CH₃ torsion in 3-methoxypyrrole: the A–E splitting

The CH₃ group of 3-methoxypyrrole (SMILES COc1cc[nH]c1), with the dihedral C(also bonded to H and N)–C–O–C near 170°, turns about its C–O bond. In cm⁻¹, on 2π-periodic functions,

H = −5.38 d²/dφ² + V, V = 1101(1 − cos 3φ)/2 − 209(1 − cos 6φ)/2.

V was fitted to MP2/def2-TZVP energies along a relaxed scan, and F = 5.38 comes from the reduced moment of inertia; the rounded numbers define H.

H mixes the waves exp(imφ) only within a class of m modulo 3. Let E_A and E_E be the lowest levels for m ≡ 0 and m ≡ 1, and bound δ = E_E − E_A. All claims are about this model, not about experiment.

Bounds, including derived ones, are rounded outwards (lower ones down, upper ones up). Widths, ratios and the difference of two Ritz values come from the printed numbers.

With c = cos 3φ, V = 341.5 − 550.5c + 209c² ≥ 0. The positive function exp(bc) has local energy Hψ/ψ = V + 48.42(bc − b²(1 − c²)). At b = 1.3 that is 259.6702 − 487.554c + 290.8298c², least at c = 0.838, so by Barta's inequality both levels are at least 55.3.

In plane waves the diagonal is 5.38m² + 446, and m is coupled to m ± 3 by −275.25 and to m ± 6 by 52.25. For E_E keep the 5 waves m = −5, −2, 1, 4, 7, whose diagonal entries are 580.5, 467.52, 451.38, 532.08, 709.62. The lowest eigenvector of this block is about (0.244, 0.576, 0.659, 0.400, 0.119), and gives E_E ≤ 72.4.

Since V ≥ 0 and E_E ≤ 72.4, on the omitted waves H − E_E is at least the diagonal matrix 5.38m² − 72.4, which is 271.92 at m = −8, 465.6 at m = 10, 578.58 at m = −11 and 836.82 at m = 13, and larger beyond. Eliminating them (a Schur complement) therefore takes at most Σₘ H_am H_mb/(5.38m² − 72.4) from the block, as a matrix in a and b. The corners lose 275.25²/271.92 + 52.25²/578.58 = 283.34 at m = −5 and 275.25²/465.6 + 52.25²/836.82 = 165.98 at m = 7; the off-diagonal entries beside them lose −52.9 and −30.9, and the diagonal loses 10.0 at m = −2 and 5.86 at m = 4. With 59.2 subtracted from its diagonal, the lowered block has the positive pivots 238.0, 190.5, 111.6, 45.52, 0.92. So E_E ≥ 59.2.

Keeping more waves of least |m| in each class gives:

waves | E_A | E_E | δ | width/final δ | time
1 | ≤ 446.0 | ≤ 451.4 | no bound | – | 1 ms
3 | [−410, 104] | [−2420, 108] | [−2524, 518] | 5.0×10⁷ | 8 ms
5 | [66.32, 71.23] | [59.2, 72.4] | [−13, 7] | 330000 | 20 ms
7 | [69.6795, 69.6869] | [69.658, 69.704] | [−0.029, 0.025] | 890 | 30 ms
9 | [69.6785, 69.6857] | [69.6782, 69.6865] | [−0.008, 0.008] | 260 | 40 ms
11 | [69.68054, 69.68067] | [69.68055, 69.68089] | [−0.00012, 0.00035] | 7.7 | 70 ms
13 | [69.68057440, 69.68057518] | [69.68063526, 69.68063572] | [6.00×10⁻⁵, 6.14×10⁻⁵] | 0.023 | 90 ms
15 | [69.680574488, 69.680574560] | [69.68063530, 69.68063545] | [6.074×10⁻⁵, 6.097×10⁻⁵] | 0.0038 | 100 ms
17 | [69.68057449768, 69.68057449773] | [69.68063532405, 69.68063532479] | [6.082632×10⁻⁵, 6.082711×10⁻⁵] | 1.3×10⁻⁵ | 200 ms

With 1 wave the omitted floor, 48.42 at |m| = 3, is not above the rounded upper bound 446, so E_A has no Schur bound. Barta's bound misses E_A by 14, or 230000 times δ, and the Schur bound overtakes it with 5 waves. The two levels' brackets separate with 13 waves. The difference of two Ritz values is no bound: with 11 waves it is 0.00022. For 3-methoxypyrrole the splitting is 1.8235 to 1.8236 MHz, 1.13×10⁻⁵ of the free rotor's value 5.38 cm⁻¹.

Changing one thing at a time:

change | waves | E_A | δ | lower end/6.082632×10⁻⁵
CD₃ (F = 2.77) | 23 | [48.273, 48.274] | [7.803×10⁻⁸, 7.804×10⁻⁸] | 0.00128
CT₃ (F = 1.9) | 27 | [39.239, 39.240] | [6.150×10⁻¹⁰, 6.151×10⁻¹⁰] | 1.01×10⁻⁵
cos 6φ term dropped | 19 | [112.33, 112.34] | [1.19653×10⁻⁵, 1.19654×10⁻⁵] | 0.197
coefficient 1101 lowered to 940 | 17 | [57.172, 57.173] | [0.0002438, 0.0002439] | 4.01
coefficient 1101 raised to 1300 | 19 | [83.253, 83.254] | [1.233×10⁻⁵, 1.234×10⁻⁵] | 0.203

Without the term in cos 6φ H is Mathieu's operator with q = 1101/48.42 ≈ 22.7385. The deep-well formula 290.52·√(2/π)·q^(3/4)·exp(−4√q) gives 1.256×10⁻⁵, which is 1.05 times the certified 1.19653×10⁻⁵.

Gaps and ratios use the printed bounds unless stated. Intermediate decimals and uncertified values are each rounded from full precision. The final splitting is the row with 17 waves.